Two spinless fermions on a ring with two barriers

Two spinless fermions (ħ = m = 1) move in the continuum on a ring of circumference 10, with −5 ≤ x ≤ 5, in the potential v(x) = 0.2χ[−3, −2] + 0.2χ[2, 3], where χ is 1 on its interval and 0 elsewhere. They have the softened dipolar repulsion w(r) = 2/(r² + 1)^(3/2) along the chord r = (10/π)|sin(πΔx/10)|. E is the lowest level without flux. What does a flux Φ of half a quantum do?

Bounds, including those on w and one-particle levels, are rounded outwards (lower ones down, upper ones up). Gaps come from the printed numbers.

The lowest one-particle levels are:
Φ | orbital | free wavenumber | energy to first order in v | certified at least
0 | 1 | 0 | 0 + 0.040 | 0.036
0 | 2, 3 | ±(1/5)π | 0.197 + 0.040 ± 0.037 | 0.199, 0.271
0 | 4, 5 | ±(2/5)π | 0.790 + 0.040 ± 0.030 | 0.799, 0.861
½ | 1, 2 | ±(1/10)π | 0.049 + 0.040 ± 0 | 0.084, 0.084
½ | 3, 4 | ±(3/10)π | 0.444 + 0.040 ± 0 | 0.485, 0.485
Dropping w gives E ≥ 0.036 + 0.199 = 0.235, and w ≥ w(10/π) ≥ 0.053 raises that to 0.288.

A preliminary trial state gives E ≤ 0.34. Bazley's inequality w ≥ P[P(w + c)⁻¹P]⁻¹P − c holds for any projection P and shift c > 0. If P keeps the orbital products with energy under the cutoff 0.34 + c, all others stay at or above 0.34, and a finite matrix gives the bound. For the orbitals (1,2) alone, ⟨w⟩ ≈ 0.436 − 0.330 ≈ 0.106 would become 1/2.571 − 0.3 ≈ 0.089 at c = 0.3. The cutoff 0.64 keeps (1,2), (1,3) and (2,3), where 1/(w + 0.3) ≈ [[2.571, 0, 0], [0, 2.501, 0], [0, 0, 2.143]]. From unrounded entries and orbital energies, H becomes [[0.3248, 0, 0], [0, 0.4071, 0], [0, 0, 0.6377]], which gives 0.324. The final trial state's main configurations in the first eight orbitals have these uncertified weights.
orbitals | energy | in that matrix's lowest state | in the final trial state
(1,2) | 0.036 + 0.199 = 0.235 | 1.0000 | 0.9917
(2,5) | 0.199 + 0.861 = 1.060 | left out | 0.0041
(3,4) | 0.271 + 0.799 = 1.070 | left out | 0.0038
all others | – | under 0.0005 | 0.0004

Rayleigh–Ritz gives upper bounds, and gaps are relative to w's effect, 0.0971.
c | cutoff | states | lower | upper | gap | time
0.3 | 0.64 | 3 | 0.324 | 0.343 | 20% | 20 ms
1 | 1.34 | 9 | 0.3311 | 0.3331 | 2.1% | 30 ms
3 | 3.34 | 22 | 0.33202 | 0.33226 | 0.25% | 30 ms
10 | 10.34 | 76 | 0.3321125 | 0.3321202 | 0.0079% | 40 ms
At the fixed cutoff 3.34, c = 0.15 gives 0.331130, c = 1.5 gives 0.331871, c = 3 gives 0.332024 and c = 3.3 gives only the omitted states' 3.34 − 3.3 = 0.04. Altogether 0.3321125 ≤ E ≤ 0.3321202.

The same method encloses the other state.
state | bound without w | main orbitals and weight | lower | upper | minus E
lowest level at Φ = ½ | 0.168 | degenerate | 0.2692959 | 0.2693055 | [−0.0628243, −0.0628070]
The flux lowers the ground state by between 0.0628070 and 0.0628243.

Other repulsions give:
w | ground state at Φ = 0 | at Φ = ½ | shift
0.2/(r² + 1)^(3/2) | [0.24639, 0.24640] | [0.17964, 0.17966] | [−0.06676, −0.06673]
0.5/(r² + 1)^(3/2) | [0.26168, 0.26169] | [0.19580, 0.19581] | [−0.06589, −0.06587]
1/(r² + 1)^(3/2) | [0.28613, 0.28614] | [0.22148, 0.22149] | [−0.06466, −0.06464]
3/(r² + 1)^(3/2) | [0.37532, 0.37533] | [0.31381, 0.31382] | [−0.06152, −0.06150]